The transverse-field Ising model on a triangulated polyhedron with 16 vertices, at Γ = 0.5

With Pauli matrices on 16 sites, H = C − Γ Σ Xᵢ and C = Σ J ZᵢZⱼ over 42 bonds:
J = 2 on 6–10, 8–16, 9–10, 9–12, 11–12, 13–14, 14–15, 15–16
J = 1 on 1–2, 2–7, 3–4, 4–5, 5–8, 6–7, 9–16, 10–15, 11–14, 12–13
J = −1 on 1–4, 1–7, 2–3, 2–4, 2–5, 2–6, 3–5, 4–7, 4–8, 5–6, 5–15, 6–9, 6–15, 7–8, 7–9, 8–9, 8–15, 10–11, 10–12, 10–14, 12–14, 12–16, 13–16, 14–16
Bound the lowest energy E₀.

Bounds are rounded outwards (lower ones down, upper ones up), and the values g(b) are rounded down before they are summed. Errors come from the printed bounds.

C is least, −36, in 4 configurations, such as {2,3,5,6,8,9,11,13,15} down, which frustrates 2–4, 4–8, 5–8, 7–8, 7–9, 10–11, 13–16. So −36 − 16×0.5 = −44 ≤ E₀ ≤ −36. Give each site half of its bonds' energy, of size at most ½Σ|J|. Xᵢ anticommutes with that, so E₀ ≥ −2×√(0.5² + 1.5²) − 2×√(0.5² + 2²) − 4×√(0.5² + 3²) − 2×√(0.5² + 3.5²) − 6×√(0.5² + 4²) ≥ −50.709. That ignores frustration. Sharing out only 0.15C, and bounding the rest by C's minimum, E₀ ≥ −0.85×36 − 2×√(0.5² + 0.225²) − 2×√(0.5² + 0.3²) − 4×√(0.5² + 0.45²) − 2×√(0.5² + 0.525²) − 6×√(0.5² + 0.6²) ≥ −41.690.

No off-diagonal element is positive, so E₀ ≥ min Hψ/ψ over configurations, for any ψ > 0 (Barta). Take ψ = r^(C/2) with r = 0.66. If flipping site i raises C by 2bᵢ, then Hψ/ψ = Σ g(bᵢ) with g(b) = −b/2 − 0.5×0.66ᵇ, which is at least −4.019 at b = 8, −3.528 at 7, −3.042 at 6, −2.563 at 5, −2.095 at 4, −1.644 at 3, −1.218 at 2, −0.83 at 1, −0.5 at 0, −0.258 at −1, −0.148 at −2, −0.24 at −3, −0.636 at −4, −1.493 at −5, −3.05 at −6, −5.666 at −7, −9.888 at −8. The worst configuration at 9 of the 31 values of C:
C | configurations | down spins of the worst | Hψ/ψ
−36 | 4 | {2,3,5,6,8,9,11,13,15} | 3g(8) + g(7) + 3g(6) + 2g(4) + 2g(3) + 4g(2) + g(1) ≥ −37.891
−34 | 6 | {2,3,5,6,9,11,13,15} | 2g(8) + g(7) + 3g(6) + 4g(4) + 2g(3) + 3g(2) + g(−1) ≥ −36.272
−32 | 20 | {2…6,8,9,11,13,15} | 3g(8) + g(7) + 4g(6) + g(3) + 3g(2) + 2g(1) + g(0) + g(−2) ≥ −35.359
−20 | 372 | {2,3,5,6,8,9,11,12,13,15} | g(8) + g(7) + g(6) + 4g(4) + 2g(3) + 3g(2) + g(1) + g(0) + g(−2) + g(−8) ≥ −37.277
−16 | 900 | {1,4,7,10,12,13,14} | g(7) + g(6) + 5g(4) + 2g(3) + 4g(2) + g(−3) + g(−4) + g(−8) ≥ −35.969
−6 | 4748 | {2,3,5,8,9,11,12,13,15} | 2g(6) + g(4) + 2g(3) + 3g(2) + g(1) + 4g(0) + g(−2) + g(−7) + g(−8) ≥ −33.653
−4 | 5392 | {2,3,5,6,8,9,11,12,13} | g(5) + g(4) + 2g(3) + 6g(2) + 2g(0) + g(−1) + g(−2) + 2g(−8) ≥ −36.436
4 | 5796 | {2,3,5,11,12,13,14} | 2g(4) + 3g(3) + 3g(2) + g(0) + 2g(−2) + g(−3) + 2g(−4) + 2g(−8) ≥ −34.86
24 | 12 | {3,4,5,9,11…15} | 2g(0) + 2g(−1) + 4g(−2) + g(−3) + 3g(−4) + g(−5) + 3g(−6) ≥ −14.899
The other 22 values of C give at least −36.116, so Barta's bound is E₀ ≥ −37.891.

The eigenvector certifies −36.64113 ≤ E₀ ≤ −36.64112. It has mean X ≈ 0.16, and weight ≈ 0.86 on the 4 minima of C. Optimized Barta and Rayleigh bounds, with sizes counted after symmetry, and errors from that upper end relative to the 0.64112 that it gains below −36:
  log ψ ∝ C (1 parameter): −37.858 (190%) and −36.332 (48%)
  a weight per bond (22 parameters, 0.3 s): −36.733 (14%) and −36.562 (12%)
  + ZᵢZⱼ at distance 2 (48 parameters, 0.9 s): −36.690 (7.6%) and −36.621 (3.1%)
  + all ZᵢZⱼ (64 parameters, 0.7 s): −36.685 (6.8%) and −36.621 (3.1%)
  + any function of each bᵢ (97 parameters, 56 s): −36.6472 (0.95%) and −36.6389 (0.35%)
Minimizing ⟨H⟩ subject only to ⟨O†O⟩ ≥ 0 needs no enumeration. It gives −39.452 (438%; 200 moments) with O spanned by 1 and single Paulis and −37.005 (57%; 804 moments, 0.4 s) with bond ZZ too.

The two simple lower bounds at other fields, each retuned, with wC shared out among the sites and the rest bounded by C's minimum:
Γ | w | anticommutation ≥ | r | Barta ≥ | E₀ ≤
0.25 | 0.1 | −38.88 | 0.6 | −36.74 | −36.16
1 | 0.3 | −47.38 | 0.723 | −40.88 | −38.54
3 | 0.95 | −70.11 | 0.853 | −61.19 | −56.53
10 | 1 | −168.20 | 0.9495 | −164.22 | −161.78